The best order of 6 unequal ions in a quartic well

6 classical particles move on the x axis: 3 of kind A (charge q = 1, trap energy 0.25x⁴), 1 of kind B (charge q = 2, trap energy 0.5x⁴), 1 of kind C (charge q = 4, trap energy x⁴) and 1 of kind D (charge q = 9, trap energy 2.25x⁴). A pair at distance r adds qq′/r. Find the order in the ground state, and enclose its energy E₀.

Bounds, including the cost of other orders, are rounded outwards (lower ones down, upper ones up), and the closest rival's energy down and its slack up. Percentages come from the printed bounds.

In a fixed order each pair energy is convex in x′ − x, so it lies above its tangent at trial positions, a constant force qq′/r². The particles then decouple. With G the net force on one from the others, minimizing qx⁴/4 − Gx gives E ≥ E_trial − Σ [qx⁴/4 − Gx + ¾(G⁴/q)^(1/3)] for that whole order. Take ACBAAD at −2.155, −1.449, −0.638, −0.101, 0.339, 1.36. For each later particle, a row gives the distance, the pair energy and the force on that particle.
A₁ | 0.706, 5.665722, 8.025103 | 1.517, 1.318392, 0.869078 | 2.054, 0.486855, 0.237028 | 2.494, 0.400962, 0.160771 | 3.515, 2.560455, 0.728437
C₂ | 0.811, 9.864365, 12.163212 | 1.348, 2.967359, 2.201305 | 1.788, 2.237136, 1.251195 | 2.809, 12.815949, 4.56246
B₃ | 0.537, 3.724395, 6.935558 | 0.977, 2.047083, 2.095274 | 1.998, 9.009009, 4.509014
A₄ | 0.44, 2.272727, 5.165289 | 1.461, 6.160164, 4.216403
A₅ | 1.021, 8.814887, 8.633582
particle | G | qx³ | slack
A₁ | −10.020417 | −10.007874 | 5.6×10⁻⁶
C₂ | −12.153069 | −12.169287 | 5.2×10⁻⁶
B₃ | −0.507556 | −0.519388 | 2.9×10⁻⁵
A₄ | −0.007801 | −0.00103 | 0.00040
A₅ | 0.038947 | 0.038958 | 1.8×10⁻¹⁰
D₆ | 22.649896 | 22.639104 | 1.2×10⁻⁶
The rows' pair energies sum to 10.432386 + 27.884809 + 14.780487 + 8.432891 + 8.814887, and the trap adds 17.583532. The minimum for ACBAAD is therefore in [87.92855, 87.92900].

trial for ACBAAD | lower | upper | gap/E₀
equal spacing 0.7 from −2.15, matched to the equilibrium | 37 | 91 | 61%
equilibrium rounded to 0.1 | 85.0 | 88.3 | 3.8%
equilibrium rounded to 0.01 | 87.897 | 87.930 | 0.038%
equilibrium rounded to 0.001 | 87.92855 | 87.92900 | 0.00051%

The closest rival, ACABAD, taken at −2.155, −1.449, −0.777, −0.245, 0.324, 1.36, has the unbalanced forces 0.017, −0.017, −0.009, −0.002, 0.018, −0.005, so it can't go below its energy less its slack, 87.9606 − 0.0006 = 87.96. Certifying all 60 orders (up to reflection) at their equilibria, in interval arithmetic, took 0.1 s. The table has the lowest 14 and the highest two.
rank | order | spacings | E, at least
1 | ACBAAD | 0.71, 0.81, 0.54, 0.44, 1.02 | 87.92898
2 | ACABAD | 0.71, 0.67, 0.53, 0.57, 1.04 | 87.9606
3 | ACBADA | 0.72, 0.84, 0.59, 1.08, 1.02 | 88.159
4 | BCAAAD | 0.80, 0.68, 0.42, 0.43, 1.02 | 88.175
5 | ACAABD | 0.70, 0.66, 0.41, 0.54, 1.20 | 88.192
6 | AACBAD | 0.42, 0.65, 0.85, 0.59, 1.05 | 88.200
7 | ABCAAD | 0.53, 0.79, 0.72, 0.46, 1.04 | 88.267
8 | AACABD | 0.42, 0.65, 0.70, 0.57, 1.22 | 88.332
9 | ACABDA | 0.72, 0.70, 0.57, 1.26, 1.02 | 88.336
10 | ADAACB | 1.02, 1.07, 0.46, 0.72, 0.82 | 88.369
11 | CABAAD | 0.65, 0.51, 0.52, 0.43, 1.01 | 88.443
12 | CBAAAD | 0.79, 0.50, 0.40, 0.42, 1.00 | 88.456
13 | BACAAD | 0.50, 0.65, 0.72, 0.46, 1.04 | 88.487
14 | ADAABC | 1.01, 1.05, 0.44, 0.53, 0.81 | 88.522
59 | BAAADC | 0.50, 0.38, 0.41, 1.03, 1.40 | 92.50
60 | AAABDC | 0.41, 0.38, 0.50, 1.22, 1.41 | 92.55
The first equilibrium's energy is at most 87.92899. So 87.92898 ≤ E₀ ≤ 87.92899, and the ground state is ACBAAD. Any inequivalent order costs at least 0.031 more, about 0.035% of E₀.